Sturmian bounds for H₄³⁺ as a piece of the body-centred cubic lattice

Nuclei 1–4, each of charge 1, are fixed at (0,0,1), (1,1,0), (1,1,2) and (2,2,3), in units of 2.5/√3. An electron in ℝ³, at distances r₁, …, r₄ from them, has H = −½Δ − 1/r₁ − 1/r₂ − 1/r₃ − 1/r₄ in atomic units. We enclose its ground energy E.

Bounds are rounded outwards (lower ones down, upper ones up), and the ratios Mv/v up for E's lower bound and down for its upper one. Gaps and percentages of −E come from the printed bounds.

The point group is Cs, and no two sites are equivalent. The table gives the distances Rᵢⱼ, the potential of the other charges Zⱼ, and ⟨H⟩ (rounded up) in each nucleus's own 1s orbital. Distances, overlaps and matrices are shown rounded, but used unrounded.
site | to 1 | to 2 | to 3 | to 4 | Σ Zⱼ/Rᵢⱼ | 1s energy
1 | 0 | 2.5 | 2.5 | 5 | 1.00 | −1.48
2 | 2.5 | 0 | 2.89 | 4.79 | 0.955 | −1.44
3 | 2.5 | 2.89 | 0 | 2.5 | 1.15 | −1.62
4 | 5 | 4.79 | 2.5 | 0 | 0.809 | −1.29
Site 3 gives E ≤ −1.62, and merging all 4 units of charge gives E ≥ −8.

In the inner product of −½Δ + k²/2, k/rᵢ = Σₙ Pᵢₙ/n, where Pᵢₙ projects on the n² Sturmians of shell n about site i (hydrogen orbitals, all with exponent k). So H ≥ −k²/2 exactly when K = Σ ZᵢPᵢₙ/n is at most k (Birman–Schwinger). Past shell N, replacing 1/n by 1/(N+1) raises K and gives a lower bound on E, while replacing it by 0 gives an upper bound. As Σₙ Pᵢₙ = 1, either leaves a finite matrix.

For N = 1, K ≤ 2 + ½Σ ZᵢPᵢ₁, and that sum's nonzero eigenvalues are those of Mᵢⱼ = S(Rᵢⱼ)Zⱼ, with the overlap S(R) = (1+kR)e^(−kR). For a positive v, the top one lies between the least and greatest (Mv)ᵢ/vᵢ (Collatz–Wielandt). At k = 2.55, S(2.5) = 0.013, S(2.89) = 0.0053 and the rest are under 0.0005. Here are M and a v:
M | 1 | 2 | 3 | 4 | v | Mv/v
1 | 1 | 0.013 | 0.013 | <0.001 | 1 | 1.026
2 | 0.013 | 1 | 0.005 | <0.001 | 1 | 1.018
3 | 0.013 | 0.005 | 1 | 0.013 | 1 | 1.031
4 | <0.001 | <0.001 | 0.013 | 1 | 1 | 1.013
So K ≤ 2 + 1.031/2 ≤ 2.55, and E ≥ −3.25125.
For the upper bound, K ≥ Σ ZᵢPᵢ₁. At k = 1.3, S(2.5) = 0.165, S(2.89) = 0.111, S(4.79) = 0.014 and S(5) = 0.011. Here are M and a v:
M | 1 | 2 | 3 | 4 | v | Mv/v
1 | 1 | 0.165 | 0.165 | 0.011 | 5 | 1.303
2 | 0.165 | 1 | 0.111 | 0.014 | 4 | 1.356
3 | 0.165 | 0.111 | 1 | 0.165 | 5 | 1.352
4 | 0.011 | 0.014 | 0.165 | 1 | 3 | 1.312
So K reaches 1.303 ≥ 1.3, and E ≤ −0.845.

More shells, with k tuned, give these bounds in interval arithmetic. Only functions invariant under Cs are needed, as the ground state is positive.
N | functions | tail 4/(N+1) | lower | upper | gap/(−E) | time
1 | 4 | 2 | −3.16 | −0.87 | 133% | 30 ms
2 | 16 | 4/3 | −2.13 | −1.18 | 55% | 20 ms
3 | 40 | 1 | −1.85 | −1.46 | 23% | 40 ms
4 | 80 | 4/5 | −1.78 | −1.62 | 9.3% | 40 ms
6 | 224 | 4/7 | −1.741 | −1.703 | 2.2% | 0.1 s
8 | 480 | 4/9 | −1.734 | −1.716 | 1.0% | 0.3 s
12 | 1456 | 4/13 | −1.7291 | −1.7235 | 0.32% | 3.5 s
13 | 1820 | 2/7 | −1.7287 | −1.7242 | 0.26% | 5.4 s
From N = 8 to 13 the gap falls like N^−2.9. The upper bound passes site 3's −1.62 by N = 6. An uncertified Ritz calculation in 208 Gaussians gives −1.7270.

A cut only misprices the weight beyond it. Here, uncertified, are the N = 13 trial state's weights ⟨Pᵢₙ⟩ in percent, the Gaussians' ⟨1/rᵢ⟩ = −∂E/∂Zᵢ, and the same derivative of the N = 2 lower bound.
site | n=1 | 2 | 3 | 4 | 5 | 6 | n>6 | ⟨1/rᵢ⟩ | at N=2
1 | 22.2 | 25.9 | 27.4 | 14.2 | 4.4 | 2.2 | 3.7 | 0.599 | 1.03
2 | 14.6 | 21.1 | 29.7 | 20.7 | 6.1 | 2.8 | 5.0 | 0.512 | 0.893
3 | 45.7 | 26.2 | 16.9 | 6.8 | 1.5 | 0.8 | 2.1 | 0.806 | 1.07
4 | 2.9 | 7.5 | 19.5 | 28.1 | 20.9 | 9.9 | 11.2 | 0.327 | 0.688
So ⟨−½Δ⟩ ≈ −1.727 + 0.599 + 0.512 + 0.806 + 0.327 ≈ 0.52. Cutting only some sites from 8 shells to 2 drops the lower bound from −1.734 to −1.882 for {4} (8.6% of −E), −1.806 for {2} (4.2%), −1.788 for {1} (3.1%) and −1.761 for {3} (1.6%).

Changing the charge of {4}, at N = 8:
charge | E
0.25 | [−1.517, −1.505]
0.5 | [−1.585, −1.571]
0.75 | [−1.656, −1.640]
1 | [−1.734, −1.716]
1.25 | [−1.830, −1.807]
1.5 | [−2.043, −1.956]
E is concave in it, with slope −⟨1/r₄⟩. So the chords from 1 to 0.25 and 1.25 prove 0.26 ≤ ⟨1/r₄⟩ ≤ 0.456.